He⁺ in a spherical cavity with a screening cloud: hypervirial bounds

In atomic units, H = −½∇² − 2/r + 0.375 − (1/512)r² acts in the 3D continuum region r < 8, with ψ = 0 at r = 8. The terms after the first two are the potential of a uniform cloud of charge −2 that fills the ball. Use moments of the density to locate E, the lowest level with ℓ = 2, and its force on the wall at r = R = 8, meaning −∂E/∂R at fixed potential. Levels are counted within that sector.

Bounds, including intermediate ones, are rounded outwards (lower ones down, upper ones up), and the e at which the search starts is rounded down. Gaps come from the printed numbers.

With r = 8x and e = 128E, u = r × (radial function) obeys −u″ + Qu = eu, where Q = 6/x² − 32/x + 48 − 16x². Let ∫u² dx = 1 and w = u′(1)². For g(0) = 0, the commutator with g∂ + ∂g gives ⟨Dg⟩ = g(1)w, where Dg = ½g‴ + 2(e − Q)g′ − Q′g. So
  g = x: w = 2e + 32⟨1/x⟩ − 96 + 64⟨x²⟩
  g = x²: w = 4e⟨x⟩ − 12⟨1/x⟩ + 96 − 192⟨x⟩ + 96⟨x³⟩
  g = x³: w = 6e⟨x²⟩ − 21 + 160⟨x⟩ − 288⟨x²⟩ + 128⟨x⁴⟩
  g = x⁴: w = 8e⟨x³⟩ − 24⟨x⟩ + 224⟨x²⟩ − 384⟨x³⟩ + 160⟨x⁵⟩
  g = x⁵: w = 10e⟨x⁴⟩ − 18⟨x²⟩ + 288⟨x³⟩ − 480⟨x⁴⟩ + 192⟨x⁶⟩
  g = x⁶: w = 12e⟨x⁵⟩ + 352⟨x⁴⟩ − 576⟨x⁵⟩ + 224⟨x⁷⟩
  g = x⁷: w = 14e⟨x⁶⟩ + 33⟨x⁴⟩ + 416⟨x⁵⟩ − 672⟨x⁶⟩ + 256⟨x⁸⟩
  g = x⁸: w = 16e⟨x⁷⟩ + 84⟨x⁵⟩ + 480⟨x⁶⟩ − 768⟨x⁷⟩ + 288⟨x⁹⟩
If Dg > 0 inside and g(1) ≤ 0, the two sides have opposite signs, so no level has that e. Dg is linear in e, so checking two energies excludes all between. The windows below are placed knowing the levels, from local-energy bounds.

The terms 0.375 − (1/512)r² are at least 0.25. Removing the wall at r = 8 lowers every level, to the Coulomb level n = 2 + 1 = 3, so E ≥ −2²/(2·3²) + 0.25 ≥ 0.02777. The search therefore starts at e = 3.

g = 2x − 5x² + 3x³ has g(1) = 0 and
  x·Dg = e(4x − 20x² + 18x³) + 124 − 735x + 1440x² − 736x³ − 480x⁴ + 384x⁵.
At e = 3 that is 124 − 723x + 1380x² − 682x³ − 480x⁴ + 384x⁵, which stays above 2.9 on 0 < x < 1, coming closest near x = 1.
At e = 7 that is 124 − 707x + 1300x² − 610x³ − 480x⁴ + 384x⁵, which stays above 0.9 on 0 < x < 1, coming closest near x = 0.46.
This excludes 3 ≤ e ≤ 7.

g = x + 2x² − 27x³ + 55x⁴ − 44x⁵ + 13x⁶ has g(1) = 0 and
  x·Dg = e(2x + 8x² − 162x³ + 440x⁴ − 440x⁵ + 156x⁶) + 8 + 663x − 6024x² + 20952x³ − 33600x⁴ + 22240x⁵ + 1312x⁶ − 8448x⁷ + 2912x⁸.
At e = 7 that is 8 + 677x − 5968x² + 19818x³ − 30520x⁴ + 19160x⁵ + 2404x⁶ − 8448x⁷ + 2912x⁸, which stays above 1 on 0 < x < 1, coming closest near x = 0.77.
At e = 12 that is 8 + 687x − 5928x² + 19008x³ − 28320x⁴ + 16960x⁵ + 3184x⁶ − 8448x⁷ + 2912x⁸, which stays above 0.25 on 0 < x < 1, coming closest near x = 0.44.
This excludes 7 ≤ e ≤ 12.

g = 3x + 8x² − 338x³ + 1642x⁴ − 3364x⁵ + 3441x⁶ − 1739x⁷ + 347x⁸ has g(1) = 0 and
  x·Dg = e(6x + 32x² − 2028x³ + 13136x⁴ − 33640x⁵ + 41292x⁶ − 24346x⁷ + 5552x⁸) + 7578x − 95024x² + 525896x³ − 1598592x⁴ + 2725301x⁵ − 2413572x⁶ + 689280x⁷ + 504288x⁸ − 445184x⁹ + 99936x¹⁰.
At e = 29 that is 7752x − 94096x² + 467084x³ − 1217648x⁴ + 1749741x⁵ − 1216104x⁶ − 16754x⁷ + 665296x⁸ − 445184x⁹ + 99936x¹⁰, which stays above 2.3x on 0 < x < 1, coming closest near x = 0.33.
At e = 32 that is 7770x − 94000x² + 461000x³ − 1178240x⁴ + 1648821x⁵ − 1092228x⁶ − 89792x⁷ + 681952x⁸ − 445184x⁹ + 99936x¹⁰, which stays above 1.1x on 0 < x < 1, coming closest near x = 0.71.
This excludes 29 ≤ e ≤ 32.

Local-energy bounds show that the lowest level is the only one between e = 12 and 29, with the next Δ ≈ 38.0 higher. For each degree of g, linear programs extend chains of excluded windows inwards from those two values until the steps become small, each aimed part of the way to the known level and checked exactly. On what is left, any g with g(1) = 1 puts w between the extremes of Dg.
degree | new windows | e ≥ | e ≤ | gap/Δ | w ≥ | w ≤ | seconds
4 | 0 | 12 | 29 | 0.45 | 12 | 53 | 0.07
6 | 1 | 12 | 29 | 0.45 | 14 | 53 | 0.1
8 | 13 | 16.7 | 19.4 | 0.071 | 22.9 | 29.1 | 0.4
10 | 10 | 17.5 | 18.6 | 0.029 | 24.6 | 27.0 | 0.4
12 | 13 | 17.763 | 17.830 | 0.0018 | 25.23 | 25.39 | 0.6
14 | 10 | 17.778 | 17.811 | 8.7e-4 | 25.271 | 25.346 | 0.7
16 | 14 | 17.8035 | 17.8048 | 3.4e-5 | 25.3285 | 25.3313 | 1
The best of these give 0.139089 ≤ E ≤ 0.139100, and the force w/(2R³) = w/1024 lies between 0.0247348 and 0.0247376.

The eigenfunction has e ≈ 17.80, ⟨1/x⟩ ≈ 2.026, ⟨x⟩ ≈ 0.5483 and ⟨x²⟩ ≈ 0.3262 (uncertified), so the first relation reads w ≈ 35.60 + 64.83 − 96.00 + 20.88 ≈ 25.3.